Entropy of the four-colouring problem on a two-dimensional net with coordination 5 and 6

The infinite net has sites A, B and C in each cell (x,y). The bonds are A–A(0,1), A–B(−1,−1), A–B(−1,1), A–C, A–C(0,−1), B–C, B–C(0,−1), B–C(0,1) and their translates, where a bare letter means cell 0. Each site has one of the colours a, b, c, d, and δᵢⱼ is 1 for equal colours and 0 otherwise. The Boltzmann weight has a factor (1 − δᵢⱼ) for each bond. Z sums these weights on a box of N sites with free boundaries. Bound p = lim (ln Z)/N, the entropy per site.

Bounds are rounded outwards (lower ones down, upper ones up). Gaps and percentages come from the printed numbers.

Label sublattices by y mod 2, and give the states a, b, c, d independent probabilities (0, 1/2, 1/2, 0) on A₀ and B₀; (0, 0, 0, 1) on A₁ and B₁; (1, 0, 0, 0) on C, which breaks no exclusion. No state has an entropy above p, so p ≥ 0.2310.

Order the sites by y, then x, then letter, and write the weight as a product of one factor W per site, which depends on that site and on a few earlier ones, its shield. Summing over the last site turns its W into a number R(shield), and so on backwards, so each site multiplies Z by between min R and max R. Moving a positive factor from some sites in one W to their translates in another leaves p unchanged, and can make R more even. Each site is numbered 0, and its shield 1, 2, … is the first k of its list, but always includes those before the semicolon, with which it interacts.
A: C(0,−1), A(0,−1), B(−1,−1); B(−1,0), B(0,−1), C(−1,0), A(1,−1), A(−1,0)
B: A(1,−1), C(0,−1); A, B(0,−1), B(−1,0), C(1,−1), B(1,−1), A(2,−1)
C: B, A, B(0,−1); B(−1,0), C(1,−1), A(1,−1), C(−1,0), B(1,−1)
Shield states are listed up to permuting the colours. States that break an exclusion within the shield cannot occur, and are left out.

With nothing moved, only the sites that interact with site 0 matter.
A: With the exclusion already obeyed on 1–2, W = (1 − δ₀₁)(1 − δ₀₂)(1 − δ₀₃), so R(aba) = R(abb) = 2, R(abc) = 1.
B: W = (1 − δ₀₁)(1 − δ₀₂), so R(aa) = 3, R(ab) = 2.
C: W = (1 − δ₀₁)(1 − δ₀₂)(1 − δ₀₃), so R(aaa) = 3, R(aab) = R(aba) = R(abb) = 2, R(abc) = 1.
Hence 1 × 2 × 1 ≤ e^(3p) ≤ 2 × 3 × 3, and 0.231 ≤ p ≤ 0.964.

At k = 3, move factors from 1,2 of C to 0,3 of B.
A: With the exclusion already obeyed on 1–2, W = (1 − δ₀₁)(1 − δ₀₂)(1 − δ₀₃), so R(aba) = R(abb) = 2, R(abc) = 1.
B: With the exclusion already obeyed on 2–3, W = (1 − δ₀₁)(1 − δ₀₂) · (3/2)^δ₀₃, so R(aab) = 3/2 + 2 = 7/2, R(aba) = 2, R(abc) = 3/2 + 1 = 5/2.
C: W = (1 − δ₀₁)(1 − δ₀₂)(1 − δ₀₃) · (2/3)^δ₁₂, so R(aaa) = R(aba) = R(abb) = 3×2/3 = 2, R(aab) = 2×2/3 = 4/3, R(abc) = 1.
Hence 1 × 2 × 1 ≤ e^(3p) ≤ 2 × 7/2 × 2, and 0.231 ≤ p ≤ 0.880.

At k = 4, move factors from 2,3 of A to 0,4 of A; 1,3 of A to 0,4 of C; 1,4 of B to 0,4 of A and 1,3 of C to 0,4 of B.
A: With the exclusion already obeyed on 1–2 and 2–4, W = (1 − δ₀₁)(1 − δ₀₂)(1 − δ₀₃) · 2^(−δ₁₃ − δ₂₃), and R = 2×1/2 = 1 always.
B: With the exclusion already obeyed on 2–3 and 2–4, W = (1 − δ₀₁)(1 − δ₀₂) · 2^(δ₀₄ + δ₁₄), so R(abac) = R(abcc) = R(abcd) = 2 + 1 = 3, and otherwise R = 4.
C: W = (1 − δ₀₁)(1 − δ₀₂)(1 − δ₀₃) · 2^(δ₀₄ − δ₁₃), so R(aaaa) = R(abac) = 3×1/2 = 3/2, R(aabc) = R(abbc) = 2 + 1 = 3, R(abaa) = R(abab) = R(abca) = R(abcb) = R(abcc) = 2×1/2 = 1, and otherwise R = 2.
Hence 1 × 3 × 1 ≤ e^(3p) ≤ 1 × 4 × 3, and 0.366 ≤ p ≤ 0.829.

Next, arbitrary moved factors are optimized for each side separately, the lower one by a local search. The upper bound is then the Markov entropy decomposition, which replaces the entropy per site by that of a site given its shield. Gaps are relative to Δ ≈ 0.621, the midpoint of the best bounds.
k | shield states | p ≥ | p ≤ | gap/Δ | time
2 | 10 | 0.231 | 0.964 | 118% | 0.05 s
3 | 11 | 0.231 | 0.880 | 105% | 0.05 s
4 | 29 | 0.366 | 0.765 | 64% | 0.06 s
5 | 96 | 0.510 | 0.712 | 33% | 0.09 s
6 | 215 | 0.569 | 0.665 | 15% | 0.1 s
7 | 673 | 0.586 | 0.655 | 11% | 0.3 s
8 | 2,223 | 0.593 | 0.649 | 9.0% | 2 s

Adding C(−1,0) for A, C(1,−1) for B and A(1,−1) for C at k = 6 divides the gap by 2.1, while adding A for B at k = 3 removes 11% of it. The table's lower bounds first beat the product state's at k = 4. The Bethe approximation, 0.6191, is not excluded by the bounds. At k = 6, the upper bound is 0.964 with nothing moved, no better with one-site factors, 0.704 with pairs, 0.679 with triples and 0.665 with four-site factors, as with all factors.